Stretching zero-point energy of Al₂O

Consider the 2 bonds of Al₂O, leaving out all other motion: 1 and 2 are Al–O (1.711 Å, a = 1.84 Å⁻¹). With Δrᵢ a bond's extension and aᵢ its Morse parameter, let xᵢ = aᵢΔrᵢ ∈ ℝ, pᵢ = −i∂/∂xᵢ and yᵢ = 1 − exp(−xᵢ). Wilson's kinetic matrix and B3LYP/def2-TZVPP force constants, rounded and without couplings under 0.4%, give symmetric matrices g and f. In cm⁻¹, H = p·gp + y·fy, with

p·gp = 5.68(p₁² + p₂²) − 7.1p₁p₂,
y·fy = 28300(y₁² + y₂²) + 3700y₁y₂.

Bound its lowest eigenvalue E. All claims are about this model, not about experiment.

Bounds, including any figure marked "at least" or "at most", are rounded outwards (lower ones down, upper ones up); within lower bounds, ε and d·η/2 are rounded up, and the bonds' energies down, while the full N is shrunk slightly. The percentages below come from the printed numbers.

Uncoupled, each bond would be a Morse oscillator with energy √(gᵢᵢfᵢᵢ) − gᵢᵢ/4, in all 2·399.509 = 799.018. Since |2gᵢⱼpᵢpⱼ| ≤ ε(gᵢᵢpᵢ² + gⱼⱼpⱼ²) for ε = |gᵢⱼ|/√(gᵢᵢgⱼⱼ), and likewise for f, paying for the cross terms leaves the shares (0.375, 0.375) of the gᵢᵢ and (0.934, 0.934) of the fᵢᵢ. So E ≥ 2·236.74 = 473.48, and with one quantum in bond 1 the next level is at least 943.77.

Completing a square with any vector field F(x) gives p·gp ≥ div F − F·g⁻¹F. Take F = N(y − η) for a matrix N with diagonal d, so that div F = Σdᵢ(1 − yᵢ), and put η = f⁻¹d/2. What remains is a quadratic form, and

E ≥ tr N − d·η/2 whenever f − Nᵀg⁻¹N ⪰ 0.

For N = diag(253.4, 253.4) that matrix has the pivots 9750, 7.45, and E ≥ 506.8 − 1.07. The choice N = √(gf) makes the matrix vanish. Its trace is half the sum of the harmonic frequencies 506.8, 988.2, which before their rounding is at least 747.51. It has d = (373.76, 373.76) and η = (0.00620, 0.00620), whose unrounded values give d·η/2 ≤ 2.32. A rounded version that passes the test exactly is N = [373.75, −120.34; −120.34, 373.75], which gives 745.18.

From above, take the product of exp(−bᵢ(1 − mᵢ)xᵢ + bᵢyᵢ), with b = (70.59, 70.59) and means ⟨y⟩ = m = (0.00665, 0.00665). Its energy is 398.28 (kinetic) + 398.24 (variances) + 2.67 (m·fm). Ritz's method multiplies it by polynomials in y. Each distance below is to the best opposite bound, 745.35453 or 745.35551, relative to the anharmonic correction 2.32.

method | bound | distance | time
N diagonal | ≥ 505.73 | 10300% | 20 ms
N full (4 entries) | ≥ 745.19 | 7.1% | 2 ms
degree 0 (1 function) | ≤ 799.2 | 2320% | 10 ms
degree 2 (6 functions) | ≤ 749.9 | 196% | 10 ms
degree 4 (15 functions) | ≤ 745.83 | 20% | 10 ms
degree 6 (28 functions) | ≤ 745.410 | 2.4% | 10 ms
degree 8 (45 functions) | ≤ 745.3613 | 0.29% | 20 ms
degree 12 (91 functions) | ≤ 745.35551 | 0.042% | 20 ms

Temple's inequality, with the variance 0.1928 at degree 12 and the next level's bound 943.77, gives E ≥ 745.35453. That beats the full N. So 745.35453 ≤ E ≤ 745.35551 for Al₂O, and the uncoupled value is too high by at least 53.

Relative to the diagonal, bonds 1 and 2 are coupled by −0.625 in g and 0.065 in f, and their y's have correlation −0.378 in the Ritz state. Ignoring it costs at most 240 from below (N diagonal) and at most 54 from above (a product).

Gaps and ratios use the printed bounds unless stated. Intermediate decimals and uncertified values are each rounded from full precision. The final lower bound is from Temple's inequality. The rounded N that is printed proves less.